Bounds on the spread of a 12a′ hole in HSeN

HSeN lies in the yz plane, with z pointing from Se to N and H on the +y side. It has Se–H = 1.56 Å, Se–N = 1.66 Å and ∠HSeN = 108°. Ĥ is the Coulomb Hamiltonian of 12 electrons (30 more are frozen) in 9 orbitals: 12a′² 13a′² 14a′² 15a′² 5a″² 16a′² of Hartree–Fock (RHF) in cc-pVDZ, and the 3 virtual combinations closest to the STO-3G space. Its rounded integrals define a finite-basis problem, not the continuum one. Energies are in eV, with totals counted from E(RHF) = −2454.709 Eh. The Fock levels are 12a′ −31.27 (56% on N), 13a′ −22.31 (56% on Se), 14a′ −15.40 (43% on Se), 15a′ −13.42 (62% on N), 5a″ −11.84 (79% on Se), 16a′ −10.47 (64% on N), 6a″ 3.58 (79% on N), 17a′ 7.73 (48% on Se) and 18a′ 10.81 (55% on Se). Percentages are uncertified weights of orbitals on atoms and, below, of vectors in excitations i → a of the RHF determinant (only the largest are listed).

ψ is the lowest of 1316 ¹A′ states (in Cs). An electron is suddenly removed from 12a′. Bound the probability F(t) that the ion is left less than t above ψ, from k Lanczos steps on the normalized hole state. Their diagonal and off-diagonal elements a_k and b_k are fixed by its first 2k energy moments (ψ comes from an untimed, verified diagonalization). Bounds are rounded outwards. Widths are taken from the printed bounds; other table entries, intermediate steps and diagnostics use unrounded values.

The 12a′ spin orbital has occupation 0.9949, and its hole spreads over 3080 ²A′ states with mean a₁ = 31.166, against Koopmans' 31.27. The variance, b₁² = 6.285², is 15% 13a′ 5a″ → 6a″, 13% 12a′ 13a′ → 18a′ and 11% 12a′ 5a″ → 6a″. By Cantelli, F(23) ≤ 6.285²/(6.285² + 8.166²) ≈ 0.373 and F(47) ≥ 15.834²/(6.285² + 15.834²) ≈ 0.863.

With a₂ = 42.981 and b₂ = 15.143, the orthonormal polynomials at t = 35 are p₁ = 3.834/6.285 = 0.6100 and p₂ = (−7.981×0.6100 − 6.285)/15.143 = −0.7365. So a line at 35 can hold at most 1/(1 + 0.6100² + 0.7365²) ≈ 0.523. It does so when the Lanczos matrix is extended to 3×3 with the diagonal element 35 − 15.143×0.6100/(−0.7365) ≈ 47.5, which gives the rounded weights 0.4585 at 25.5, 0.5223 at 35 and 0.0193 at 61.2. By the Chebyshev–Markov–Stieltjes inequalities, its weight below t, without and with that line, encloses the true one: F(35) is in [0.458, 0.981]. No gap is needed.

The chain goes on with (a, b) = (48.7, 21.2), (56.3, 26.8), …, and 32 steps take 330 ms. The table bounds F(t), and its last row the most that any cell of a fine partition of the energy axis can hold:
t | k = 1 | k = 2 | k = 4 | k = 8 | k = 16 | k = 32
23 | [0, 0.373] | [0, 0.229] | [0, 0.207] | [0.004, 0.126] | [0.007, 0.086] | [0.012, 0.044]
27 | [0, 0.695] | [0, 0.659] | [0.006, 0.584] | [0.020, 0.510] | [0.054, 0.430] | [0.130, 0.333]
29 | [0, 0.895] | [0, 0.888] | [0.038, 0.802] | [0.097, 0.715] | [0.168, 0.615] | [0.232, 0.510]
31 | [0, 1] | [0.083, 0.950] | [0.137, 0.922] | [0.233, 0.868] | [0.304, 0.811] | [0.386, 0.740]
33 | [0.078, 1] | [0.281, 0.970] | [0.324, 0.956] | [0.424, 0.926] | [0.511, 0.897] | [0.610, 0.855]
35 | [0.271, 1] | [0.458, 0.981] | [0.518, 0.969] | [0.614, 0.946] | [0.706, 0.921] | [0.766, 0.902]
39 | [0.608, 1] | [0.672, 0.996] | [0.750, 0.984] | [0.809, 0.969] | [0.850, 0.953] | [0.886, 0.931]
47 | [0.863, 1] | [0.864, 1] | [0.905, 0.998] | [0.929, 0.993] | [0.945, 0.987] | [0.959, 0.980]
any one line | ≤ 1 | ≤ 0.92 | ≤ 0.81 | ≤ 0.65 | ≤ 0.51 | ≤ 0.37

Diagonalization (uncertified) finds the main lines 0.041 at 26.42 (17% 15a′ 5a″ 16a′ → 6a″ 17a′), 0.045 at 30.48 (13% 15a′ 5a″² 16a′ → 6a″² 17a′), 0.050 at 30.59 (12% 15a′² 5a″ → 6a″ 18a′) and 0.058 at 31.95 (18% 14a′ 15a′ 5a″ → 6a″ 17a′). The widest interval left, at t = 31, is 0.41 eV from the line at 30.59. At k = 32, the moments prove that no state of the ion holds half of the 12a′ hole, so the orbital picture fails for it.

For each hole, the same bounds on F at a window's two ends bound the weight in it:
hole | occupation | a₁ | b₁ | k | heaviest Ritz line | window | weight in it
12a′ | 0.995 | 31.17 | 6.29 | 32 | 0.324 at 29.61 | 28 to 32 | [0.101, 0.622]
13a′ | 0.994 | 22.41 | 5.77 | 32 | 0.454 at 20.47 | 18 to 22 | [0.392, 0.689]
14a′ | 0.987 | 15.54 | 5.25 | 32 | 0.567 at 13.85 | 12 to 16 | [0.687, 0.744]
15a′ | 0.983 | 13.56 | 5.87 | 32 | 0.799 at 11.70 | 10 to 14 | [0.809, 0.831]
5a″ | 0.957 | 12.65 | 3.36 | 32 | 0.928 at 12.15 | 10 to 14 | [0.963, 0.966]
16a′ | 0.975 | 10.41 | 5.99 | 32 | 0.815 at 8.38 | 6 to 10 | [0.815, 0.816]